Diffusion coefficient of a lattice gas whose particles have two internal states

Each site of an infinite chain is empty (0) or holds one particle, in state X or Y. Strings of adjacent sites change at these rates:
X0 ⇌ 0X: 1 both ways
XY ⇌ YX: 1 both ways
X ⇌ Y: 1 forward, 1/3 back
XX ⇌ YY: 1 forward, 1/9 back
In equilibrium the sites are independent, and 0, X, Y have probabilities 3/7, 1/7, 3/7. Particles are conserved, so there is no gap: if nothing else is conserved, hydrodynamics predicts that a wave of small wave number k relaxes at the rate Dk². Bound the Green–Kubo coefficient D.

Bounds are rounded outwards (lower ones down, upper ones up). Percentages come from the printed bounds, and the one after “at least” is rounded down.

The density is 4/7, and the particle number's variance per site is χ = 12/49. By the Varadhan–Spohn formula, Dχ is the infimum of ΣPc(d + δG)². The sum is over the forward moves, of probability P, rate c and particle displacement d, and δG is the change in any weighted count G of local patterns. G = 0 gives Dχ ≤ (3/49) = 3/49, so D ≤ 1/4.

Upper bounds. Let N count a pattern, with * for any site. Scaling one count optimally removes b²/A, where b = ΣPc·d·δG and A = ΣPc·δG². For G = N(XY) − N(YX), the flux Pc splits by (d, δG), apart from (0, 0), as (0, −2): 27/2401, (0, −1): 24/343, (0, 1): 96/2401, (1, 0): 48/2401, (1, 1): 72/2401, (1, 2): 27/2401. The distinct gains from a pattern of up to 3 sites that contains no 0, alone or less its mirror image:
G | b | A | D ≤
N(XY) | 9/343 | 320/2401 | 0.2290
N(XXY) | 9/2401 | 0.04163 | 0.2487
N(XYY) | 27/2401 | 0.06756 | 0.2424
N(XY) − N(YX) | 18/343 | 552/2401 | 0.2011
N(XXY) − N(YXX) | 18/2401 | 0.04503 | 0.2450
N(XYY) − N(YYX) | 54/2401 | 0.1133 | 0.2318
Together, N(XY) − N(YX) and N(X*Y) − N(Y*X) have A = [[552,−120], [−120,504]]/2401 and b = (18/343, 0). The weights −A⁻¹b = (−0.241, −0.0573) remove b·A⁻¹b, and give D ≤ 0.1985.

Lower bounds. Take other reversible rates a, of either sign, on the same moves, such that forward minus backward rates in a window equal h(window less its last site) − h(window less its first). Then ΣPa·δG = 0 for every G, and Cauchy–Schwarz gives Dχ ≥ (ΣPad)²/Σ(Pa²/c).
With each rule padded to 2 sites (an odd extra site goes on the right), take a = 8 for X0→0X, 7 for XY→YX, 3 for XX→YX, 1 for XY→YY, −3 for XX→YY, and otherwise 0. Then h = 8[X], where brackets test a pattern. So Dχ ≥ (24/49)²/(360/49), and D ≥ 2/15.
With each rule padded to 3 sites (an odd extra site goes on the right), take a = 25 for X00→0X0, 25 for X0X→0XX, 25 for X0Y→0XY, 11 for XY0→YX0, 8 for XYX→YXX, 8 for XYY→YXY, 12 for 0XX→0YX, 12 for 0XY→0YY, −6 for XX0→XY0, −3 for XXX→XYX, −3 for XXY→XYY, −10 for YX0→YY0, −1 for YXX→YYX, −1 for YXY→YYY, −6 for XX0→YY0, 3 for XXX→YYX, 3 for XXY→YYY, and otherwise 0. Then h = 25[X*] − 12[XX] − 12[XY] + 4[YX] + 4[YY]. So Dχ ≥ (75/49)²/(17910/343), and D ≥ 0.1832.

Optimizing over all patterns, or all such rates, within a window:
sites | independent choices of a | D ≥ | D ≤ | seconds
2 | 2 | 0.1333 | 0.2011 | <0.01
3 | 6 | 0.1832 | 0.19836 | 0.01
4 | 19 | 0.1916 | 0.19813 | 0.2
5 | 55 | 0.1970 | 0.19810 | 0.7
6 | 168 | 0.19762 | – | 1

So 0.19762 ≤ D ≤ 0.19810, a width of 0.24% of the upper bound. The uncorrelated estimate G = 0 is too high by at least 26%. With the same rates at other densities (a on 5 sites, G on 4):
density | bound from G = 0 | D ≥ | D ≤
4/31 | 0.2500 | 0.2377 | 0.2381
4/13 | 0.2500 | 0.2210 | 0.2217
4/5 | 0.2500 | 0.1769 | 0.1782
12/13 | 0.2500 | 0.1662 | 0.1677